60 particles with the Coulomb repulsion 1/r in a periodic 2D cell

60 identical classical particles lie in a periodic cell of area 60, which is a 60° rhombus. They and their images interact by v(r) = 1/r, in a uniform neutralizing background. Enclose e₀, the least value of the energy per particle e.

Bounds, including those on the frustration, are rounded outwards (lower ones down, upper ones up) after allowing for numerical error, which can move even a round value. Gaps come from the printed bounds.

The edges are 8.324, 8.324, and the wave exp(2πik·x) with indices (n₁ n₂) has k² = q/51.962, where q = n₁² + n₂² − n₁n₂. Take Ewald's split v = s + w with s = erfc(√π r)/r, and let a hat denote the Fourier transform. Then e = b + ½ Σ s(r) + ½ Σ m ŵ(k). The first sum is over a particle's partners and images, averaged over particles, and the second over k ≠ 0, with m = |Σ exp(2πik·x)|²/3600. The constant is b = [−ŝ(0) − w(0)]/2 = −2. Both sums are nonnegative, so e₀ ≥ −2.0001.

A Bravais lattice fits if its reciprocal basis has integer indices with determinant ±60. The best found are:
basis | q | first three r (partners) | ½ Σ s | ½ Σ m ŵ | e, at most
(2 −6) (9 3) | 52, 63 | 1 (2), 1.101 (2), 1.136 (2) | 0.021303 | 0.021303 | −1.95739
(3 8) (9 4) | 49, 61 | 0.971 (2), 1.083 (2), 1.209 (2) | 0.023503 | 0.023503 | −1.95299
(4 −4) (9 6) | 48, 63 | 0.961 (2), 1.101 (2), 1.201 (2) | 0.024064 | 0.024064 | −1.95187
(2 8) (8 2) | 52, 52 | 1 (4), 1.387 (2), 1.442 (2) | 0.0249 | 0.0249 | −1.9502
None of 304 numerical descents beats the first.

Following Delsarte and Yudin, move a function g(x) = Σ g_k cos(2πk·x)/60 from the first sum to the second. Both stay nonnegative if g lies below s summed over images and g_k ≥ −ŵ(k), and the bound rises by [g₀ − g(0)]/2. Linear programs find g, and Taylor bounds on boxes prove the inequality. Gaps are relative to the 0.0426 between b and the upper bound. Unused waves have g_k = 0, so their ½ Σ m ŵ is dropped, which is listed for the best trial on the same scale. The relaxed (dual) optimum can give an unused wave an impossible m ≤ −0.002, and the first with k² < 5.5 is named.
q up to | waves | lower bound | gap | dropped | violated | seconds
16 | 60 | −1.9970 | 93% | 50% | m(5 3) = −0.22 | 0.2
31 | 120 | −1.9852 | 65% | 50% | m(6 6) = −0.26 | 0.2
57 | 210 | −1.9808 | 55% | 21% | m(9 8) = −0.043 | 0.4
112 | 420 | −1.96078 | 8.0% | under 0.1% | m(12 9) = −0.21 | 0.6
172 | 636 | −1.96035 | 6.9% | under 0.1% | m(15 12) = −0.0095 | 1.4
259 | 954 | −1.96033 | 6.9% | under 0.1% | m(18 14) = −0.037 | 1.2
So −1.96033 ≤ e₀ ≤ −1.95739.

Some waves of the best certificate, with m averaged over those related by symmetry (uncertified; 0 means zero within the solvers' tolerance):
indices | number | q | k | ŵ | ŵ + g_k | m, relaxed | m, trial
(1 1) | 6 | 1 | 0.139 | 5.25 | 5.27 | 0 | 0
(2 1) | 6 | 3 | 0.240 | 2.28 | 2.29 | 0 | 0
(2 2) | 6 | 4 | 0.277 | 1.75 | 1.76 | 0 | 0
(6 6) | 6 | 36 | 0.832 | 0.0444 | 0.0220 | 0 | 0
(7 4) | 12 | 37 | 0.844 | 0.0408 | 0.0179 | 0 | 0
(7 5) | 12 | 39 | 0.866 | 0.0345 | 0.0135 | 0 | 0
(7 6) | 12 | 43 | 0.910 | 0.0248 | 0.00714 | 0 | 0
(8 4) | 6 | 48 | 0.961 | 0.0166 | 0.0018 | 0 | 0
(7 7) | 6 | 49 | 0.971 | 0.0154 | 0.0020 | 0 | 0
(8 5) | 12 | 49 | 0.971 | 0.0154 | 0.0015 | 0 | 0
(8 6) | 12 | 52 | 1.000 | 0.0122 | 0.00062 | 0 | 0.17
(8 7) | 12 | 57 | 1.047 | 0.00826 | 0 | 0.13 | 0
(9 5) | 12 | 61 | 1.083 | 0.00610 | 0 | 0.35 | 0
(9 6) | 12 | 63 | 1.101 | 0.00525 | 8.0×10⁻⁵ | 0 | 0.17
(8 8) | 6 | 64 | 1.110 | 0.00487 | 0 | 0.045 | 0
(9 7) | 12 | 67 | 1.136 | 0.00389 | 0.00033 | 0 | 0.17
(9 8) | 12 | 73 | 1.185 | 0.00250 | 0.00063 | 0 | 0
(10 5) | 6 | 75 | 1.201 | 0.00216 | 0.0016 | 0 | 0
(10 6) | 12 | 76 | 1.209 | 0.00201 | 0.0016 | 0 | 0
(10 7) | 12 | 79 | 1.233 | 0.00162 | 0.0016 | 0 | 0
Over all waves, and from unrounded values, the trial's ½ Σ (ŵ + g_k) m is 37% of the gap, with 21% from (8 6), and its pairs' s − g is the rest.

The infinite triangular crystal has e = −1.960516. This cell provably frustrates it, by between 0.00018 and 0.0032 per particle.